Slowest relaxation of a stirred mixture of 4 species

N particles react by
2A ⇌ B + C, k = 6 forward, 2 back
A + C ⇌ 2C, k = 3 forward, 1 back
A + D ⇌ B + C, k = 3 forward, 3 back
2B ⇌ B + D, k = 9 forward, 3 back
2B ⇌ C + D, k = 18 forward, 2 back
at rates k·nn′/N, or k·n(n − 1)/N for like reactants. Bound the master equation's least nonzero decay rate Δ, over all compositions, as N → ∞.

All bounds are rounded outwards (lower ones down, upper ones up). The percentage width comes from the printed bounds.

Write dp/dt = −Hp/N. Detailed balance holds at A:B:C:D = 1:1:3:3, so H is similar to a sum of positive terms hᵢⱼ, one for each pair of particles. Two particles: H = [[12,0,−2], [0,3,−3], [−12,−3,5]] on AA,AD,BC; H = [[3,−2], [−3,2]] on AC,CC; H = [[54,−3,−2], [−18,3,0], [−36,0,2]] on BB,BD,CD; and H = 0 on any other pair. So a pair term has norm at most 56.338.

Upper bounds. The fractions obey a′ = −12a² − 3ac − 3ad + 7bc + c², b′ = 6a² + 3ad − 45b² − 5bc + 3bd + 4cd, c′ = 6a² + 3ac + 3ad + 18b² − 5bc − c² − 2cd, d′ = −3ad + 27b² + 3bc − 3bd − 2cd. Near an equilibrium, linear observables are eigenfunctions up to an error of order 1/√N, so each nonzero eigenvalue x of the linearized dynamics is at least Δ. Among the species present, its matrix is minus the Jacobian. For absent species it is instead minus the rate matrix of one such particle in that background, which counts as lost when a reaction leaves two of them. For example, by composition A:B:C:D,
0:0:0:1 has [[3,0,0,0], [0,3,0,0], [0,0,2,0], [0,0,0,0]], x(x − 2)(x − 3)² = 0, so Δ ≤ 2.
1:1:3:3 has [[42,−21,−10,3], [−21,96,−7,−18], [−30,−21,14,3], [9,−54,3,12]]/8, x(16x³ − 328x² + 1473x − 540) = 0, so Δ ≤ 0.4019.

Lower bounds. H² sums products of pair terms that coincide (≥ 0), share one particle (T) or are disjoint (R ≥ 0). If T + tR ≥ κH for n particles and some fixed t, averaging over the n-subsets of N particles gives T + tR(n − 3)/(N − 3) ≥ κH(N − 2)/(n − 2). For large N the left side is at most H², so Δ ≥ κ/(n − 2).

Lower bounds on Δ as n grows. Knabe's version uses only the n-particle gap ε and the pair term's norm, and the other columns are κ/(n − 2):
n | largest matrix | gap ε of H ≥ | Knabe (ε − 56.338)/(n − 2) | t = 0 | t = 1 | t = 100 | seconds
3 | 19 | 0.2998 | none | fails (≈ −15) | fails (≈ −15) | fails (≈ −15) | 0.01
4 | 34 | 0.67 | none | fails (≈ −8.6) | fails (≈ −8.1) | fails (≈ −3.9) | 0.02
5 | 55 | 1.057 | none | fails (≈ −6.6) | fails (≈ −6.0) | fails (≈ −1.1) | 0.02
7 | 119 | 1.881 | none | fails (≈ −4.7) | fails (≈ −4.0) | 0.134 | 0.07
10 | 285 | 3.178 | none | fails (≈ −3.3) | fails (≈ −2.6) | 0.347 | 0.3

So 0.347 ≤ Δ ≤ 0.4019, a width of 14% of the upper bound. A worst state (uncertified) at n = 10, t = 100 has mean composition 12:11:37:40%, against 12.5:12.5:37.5:37.5% for the best equilibrium above.